Bounds on the spin states of a dimer of corner-sharing t₂g ions with 10 electrons

The cluster has six orbitals and 10 electrons, with model parameters in eV:
- ions A and B: orbitals xz, yz and xy at ε = 0, with yz and xy raised by 0.5; U = 2, J = 0.3
Each atom has Σ εᵢnᵢ + U Σ nᵢ↑nᵢ↓, plus Kanamori's (U − 5J/2)nᵢnⱼ − 2J Sᵢ·Sⱼ + J(c†ᵢ↑c†ᵢ↓cⱼ↓cⱼ↑ + h.c.) for each pair of its orbitals. The hopping −t Σσ (c†ᵢσ cⱼσ + h.c.) has t = 0.7 for A(xz)–B(xz) and A(yz)–B(yz).

E(S) is this finite model's lowest energy with total spin S, measured from 31 eV, the rounded minimum without hopping. Which spin is lowest, and how much of the Hilbert space does a proof need?

Bounds are rounded outwards (lower ones down, upper ones up, after a tiny safety margin that can shift even round values). Unless stated otherwise, differences and percentages come from the printed numbers.

Write n(s) for an atom with n electrons and spin s. The atomic multiplets used below are
- A and B: 4(1) at 9.6; 4(0) at 9.7, 10.1 and 11.2; 5(1/2) at 15.5 and 16; 6(0) at 23

Sort the states of spin S into classes by the multiplet on each atom, merging classes that differ by a symmetry of the bond pattern. If a state's parts have lengths xₖ, then ⟨H⟩ ≥ Σ fₖxₖ² − 2Σ τₖₗxₖxₗ, where fₖ is class k's atomic energy and τₖₗ, for l < k, is the norm of the hopping between two classes. So this comparison matrix's lowest eigenvalue bounds E(S) from below. H also conserves the parity of the electron count in each of {A(xz), B(xz)}, {A(yz), B(yz)}, A(xy) and B(xy), so each parity sector can have its own matrix, and E(S) is at least the least of their bounds. Numerically a lowest state lies in (even, even, even, even) for S = 0 and (odd, odd, even, even) for S = 1. There the matrix has five classes for S = 0 and two classes for S = 1.

class | A B | f | τ to earlier rows, S = 0 | τ to earlier rows, S = 1 | x² at the bound, S = 0 | true weight
1 | 5(1/2) 5(1/2) | 0 | – | no such state | 0.722 | 0.780
2 | 5(1/2) 5(1/2) | 0.5 | no such state | – | – | –
3 | 5(1/2) 5(1/2) | 1 | – | no such state | 0.045 | 0.001
4 | 6(0) 4(1) | 1.6 | no such state | 1.40 to 2 | – | –
5 | 6(0) 4(0) | 1.7 | 0.990 to 1 | no such state | 0.114 | 0.129
6 | 6(0) 4(0) | 2.1 | 0.895 to 1, 0.597 to 3 | no such state | 0.094 | 0.083
7 | 6(0) 4(0) | 3.2 | 0.422 to 1, 1.27 to 3 | no such state | 0.025 | 0.007

With their entries unrounded, the matrices' lowest eigenvalues are at least −0.795 and −0.455. Next, keep all states below a cut in f. Alone they give an upper bound. Keeping their coupling to the rest, whose own block is replaced by floors from its comparison matrix, gives a lower bound. For S = 0 the cuts keep 8 and 19 of 21 states. The last row is a verified diagonalization, and the others took 0.05 s in all.

method | E(0) | E(1)
classes by charge alone | ≥ −0.788 | ≥ −0.955
classes by multiplet | ≥ −0.795 | ≥ −0.455
classes by multiplet and parity | ≥ −0.795 | ≥ −0.455
cut at 1 eV | [−0.795, 0.001] | [−0.455, 0.001]
cut at 3 eV | [−0.734, −0.713] | [−0.455, −0.454]
all states | [−0.7334, −0.7333] | [−0.4542, −0.4541]

For S = 0 the multiplet bound in the sector shown misses the last row's upper end by 0.0617 eV, or 8.4% of |E(0)|, which measures the gain from hopping. Making the true state's couplings between classes all negative accounts for 100% of the unrounded slack; that part is interference around loops of classes. Finer classes needn't help: for S = 0, splitting the charge classes by multiplet lowers the bound. The ground state is a singlet, and the triplet is 279.1 to 279.3 meV higher. Given its upper bound, the rows down to classes by multiplet already exclude the other spin shown.

With every hopping scaled, the bound by multiplet and parity and a numerical eigenvector give these brackets.

factor | E(0) | E(1) | width/|E(0)|
0.25 | [−0.06201, −0.06140] | [−0.02717, −0.02716] | 0.99%
0.5 | [−0.2341, −0.2266] | [−0.10193, −0.10192] | 3.3%
1.5 | [−1.504, −1.342] | [−1.12083, −1.12082] | 12%
2 | [−2.280, −1.991] | [−1.80351, −1.80350] | 15%